Closed walks for free fermions on two fused hexagons

Each site has one fermion mode, and the number of particles is free. Enclose the lowest eigenvalue E₀ of
  (a) H = (−c₁†c₂ − 2c₁†c₆ − c₁†c₁₀ − 3c₂†c₃ − 2c₃†c₄ − 3c₄†c₅ − c₅†c₆ − c₆†c₇ − 3c₇†c₈ − 2c₈†c₉ − 3c₉†c₁₀ + h.c.) + c₁†c₁ + c₂†c₂ + c₅†c₅ + c₆†c₆ + c₇†c₇ + c₁₀†c₁₀
  (b) H = (−c₁†c₂ + c₁†c₆ − c₁†c₁₀ − 2c₂†c₃ + c₃†c₄ − 2c₄†c₅ − c₅†c₆ − c₆†c₇ − 2c₇†c₈ + c₈†c₉ − 2c₉†c₁₀ + h.c.)

Bounds, including intermediate ones, are rounded outwards (lower ones down, upper ones up). Percentages come from the rounded numbers as printed.

(a) Let T be the one-particle matrix. Filling its negative levels gives E₀ = (tr T − S)/2, with S = tr |T|. S is bounded through the traces of powers of T, which are sums over closed walks. Here tr T = 6. Applied to each site's unit vector, T, T² and T³ give
  site 1 (and 6, in another order): (1, −1, 0, 0, 0, −2, 0, 0, 0, −1), (7, −2, 3, 0, 2, −4, 2, 0, 3, −2), (19, −18, 6, −12, 6, −22, 6, −12, 6, −18)
  site 2 (and 5, 7, 10): (−1, 1, −3, 0, 0, 0, 0, 0, 0, 0), (−2, 11, −3, 6, 0, 2, 0, 0, 0, 1), (−18, 22, −45, 6, −20, 6, −2, 0, −3, 3)
  site 3 (and 4, 8, 9): (0, −3, 0, −2, 0, 0, 0, 0, 0, 0), (3, −3, 13, 0, 6, 0, 0, 0, 0, 0), (6, −45, 9, −44, 6, −12, 0, 0, 0, −3)
Their squared norms add up to tr T² = 2·7 + 4·11 + 4·13 = 110, tr T⁴ = 2·99 + 4·175 + 4·223 = 1790 and tr T⁶ = 2·1925 + 4·3327 + 4·4267 = 34226. By Hölder's inequality, √((tr T²)³/tr T⁴) ≤ S ≤ √(n tr T²) for n sites. That is √(110³/1790) ≤ S ≤ √(10·110), or 27.2685 ≤ S ≤ 33.1663.

By the rows' sums of absolute values, every level has a size x between 0 and 5. Sum over the levels a polynomial that is nonnegative there, and whose only odd power is x:
  (2x − 5)²(5 − x)(x + 10) = −4x⁴ + 275x² − 1125x + 1250, so S ≤ (−4·1790 + 275·110 + 1250·10)/1125 = 7118/225 ≤ 31.6356
  (x² − 7x + 11)²(x² + 14x + 60) = x⁶ − 65x⁴ + 2225x² − 7546x + 7260, so S ≤ (34226 − 65·1790 + 2225·110 + 7260·10)/7546 ≤ 31.1723
Finally, E₀ = (6 − S)/2.

Hence −12.5862 ≤ E₀ ≤ −10.6342, a gap of 14% of the upper bound's depth below the spectrum's mean (at 3). Numerically (uncertified) E₀ ≈ −12.3916, so the upper bound has 90% of the slack.

(b) Here tr T = 0. Applied to each site's unit vector, T, T² and T³ give
  site 1 (and 6): (0, −1, 0, 0, 0, 1, 0, 0, 0, −1), (3, 0, 2, 0, −1, 0, −1, 0, 2, 0), (0, −7, 0, 4, 0, 5, 0, 4, 0, −7)
  site 2 (and 5, 7, 10): (−1, 0, −2, 0, 0, 0, 0, 0, 0, 0), (0, 5, 0, −2, 0, −1, 0, 0, 0, 1), (−7, 0, −12, 0, 5, 0, 1, 0, −2, 0)
  site 3 (and 4, 8, 9): (0, −2, 0, 1, 0, 0, 0, 0, 0, 0), (2, 0, 5, 0, −2, 0, 0, 0, 0, 0), (0, −12, 0, 9, 0, 4, 0, 0, 0, −2)
So tr T² = 2·3 + 4·5 + 4·5 = 46, tr T⁴ = 2·19 + 4·31 + 4·33 = 294 and tr T⁶ = 2·155 + 4·223 + 4·245 = 2182. By Hölder's inequality, √(46³/294) ≤ S ≤ √(10·46), or 18.1954 ≤ S ≤ 21.4477.

Now x ≤ 3:
  (2x − 3)²(3 − x)(x + 6) = −4x⁴ + 99x² − 243x + 162, so S ≤ (−4·294 + 99·46 + 162·10)/243 = 1666/81 ≤ 20.5680
  (x² − 5x + 6)²(x² + 10x + 31) = x⁶ − 32x⁴ + 583x² − 1500x + 1116, so S ≤ (2182 − 32·294 + 583·46 + 1116·10)/1500 = 7688/375 ≤ 20.5014
  x(x − 2)²(3 − x)(7x² + 49x + 100) = −7x⁶ + 131x⁴ − 1012x² + 1200x, so S ≥ (7·2182 − 131·294 + 1012·46)/1200 = 1457/75 ≥ 19.4266
Finally, E₀ = −S/2.

Hence −10.2507 ≤ E₀ ≤ −9.7133, a gap of 5.5% of the upper bound's depth below the spectrum's mean (at 0). Numerically E₀ ≈ −10.1231, so the upper bound has 76% of the slack.